10 repelling beads joined by 13 springs

Classical beads a to j move in a plane. Each of the springs ab, af, ah, ai, bc, cd, cf, cj, de, dh, di, ef, fg has the energy r²/2, and each of the 45 pairs of beads adds 1/r, r being their distance. Springs can cross. Enclose the lowest energy E₀.

Bounds are rounded outwards (lower ones down, upper ones up), the best c down, and energies in other dimensions up. Unless stated otherwise, gaps come from the printed bounds.

For any w > 0, 1/r ≥ m(w) − wr²/2 with m = (3/2)w^(1/3), and equality at w = 1/r³. Giving each pair a weight w leaves Σ m(w) plus a quadratic form in the positions, with the matrix Ω = L − L(w), where L is the springs' graph Laplacian and L(w) that of the weights. So Ω ⪰ 0 proves E₀ ≥ Σ m(w).

Equal weights. The degrees are 4, 2, 4, 4, 2, 4, 1, 2, 2, 1, and det(λ − L) = λ(λ − 2)(λ⁴ − 12λ³ + 45λ² − 60λ + 24)(λ⁴ − 12λ³ + 47λ² − 68λ + 30). Its lowest nonzero root, 0.7134, must cover the eigenvalue 10w of L(w), so w = 0.07134 and E₀ ≥ 27.99.

Paths. There are 13, 22, 10 pairs at graph distances D = 1, 2, 3. Try w = c/D³. By Cauchy–Schwarz a pair's r² is at most D times the sum of r² along a shortest path, so it loads each spring there by c/D², shared equally among such paths. The loads, divided by c, are
af cd: 1 + 5/4 + (10/3)/9 = 2.6204
cf: 1 + 4/4 + (10/3)/9 = 2.3704
cj fg: 1 + 3/4 + 5/9 = 2.3056
bc ef: 1 + 3/4 + (5/3)/9 = 1.9352
ab de: 1 + 3/4 + (4/3)/9 = 1.8981
ah ai dh di: 1 + 3/4 + 1/9 = 1.8611
Loads up to 1 keep Ω ⪰ 0, so c ≈ 0.3816. The unrounded c gives m ≈ 1.0880, 0.5440, 0.3627 and E₀ ≥ 29.73. Testing Ω directly allows c = 0.5227, for 33.02.

Free weights. E is convex in the Gram matrix of the beads, so its minimum in 9 dimensions is easy to find, and its unrounded distances give the best w, here rounded down.
pairs | D | r | w | m | r in 2D
ab de | 1 | 1.274 | 0.484 | 1.1777 | 1.22
af cd | 1 | 1.540 | 0.273 | 0.9731 | 1.80
ah ai dh di | 1 | 1.268 | 0.49 | 1.1826 | 1.01–1.49
bc ef | 1 | 1.280 | 0.476 | 1.1712 | 1.19
cf | 1 | 1.403 | 0.362 | 1.0690 | 1.16
cj fg | 1 | 1.380 | 0.38 | 1.0865 | 1.40
ac df | 2 | 1.679 | 0.211 | 0.8930 | 1.44
ad | 2 | 1.381 | 0.38 | 1.0865 | 1.00
ae bd | 2 | 2.073 | 0.112 | 0.7230 | 2.13
ag dj | 2 | 2.720 | 0.0496 | 0.5511 | 3.20
bf ce | 2 | 1.923 | 0.14 | 0.7789 | 2.22
bh bi eh ei | 2 | 2.183 | 0.096 | 0.6868 | 1.93–2.70
bj eg | 2 | 2.218 | 0.0915 | 0.6759 | 1.92
cg fj | 2 | 2.593 | 0.0573 | 0.5783 | 2.26
ch ci fh fi | 2 | 2.278 | 0.0846 | 0.6585 | 2.44–2.71
hi | 2 | 1.486 | 0.304 | 1.0086 | 1.18
aj dg | 3 | 3.013 | 0.0365 | 0.4976 | 2.74
be | 3 | 2.764 | 0.0473 | 0.5425 | 3.02
bg ej | 3 | 2.992 | 0.0373 | 0.5012 | 3.45
gh gi hj ij | 3 | 3.494 | 0.0234 | 0.4290 | 3.69–4.10
gj | 3 | 3.464 | 0.024 | 0.4327 | 2.71
Ω has the diagonal 1.474, 0.42, 1.932, 1.474, 0.42, 1.932, 0.277, 0.308, 0.308, 0.277, and exact elimination finds only the positive pivots 1.47, 0.239, 1.05, 1.03, 0.01, 0.479, 0.001, 0.002, 0.0009. So E₀ ≥ 35.18. Weights of 14 digits (<0.01 s) give 35.19, and with the best of 150 descents in 2D,
35.19 ≤ E₀ ≤ 36.06.

Relative to the upper bound, the gap is 22% with equal weights, 18% with paths, 8.4% with the best c and 2.4% with free weights. The relaxed optimum spans 4 dimensions (numerically), with Σx² = 10.3, 8.15, 3.61, 1.10 along its principal axes. The trial has Σx² = 15.1, 10.1. Of the gap, from unrounded values, 6.0% is the quadratic form Ω, and the tangents lose 94.0%, led by the rows of ah (20.6%), ad (12.0%) and bh (10.3%). The best energies found in 1D (45.90) and in 3D (35.29) obey the same bound.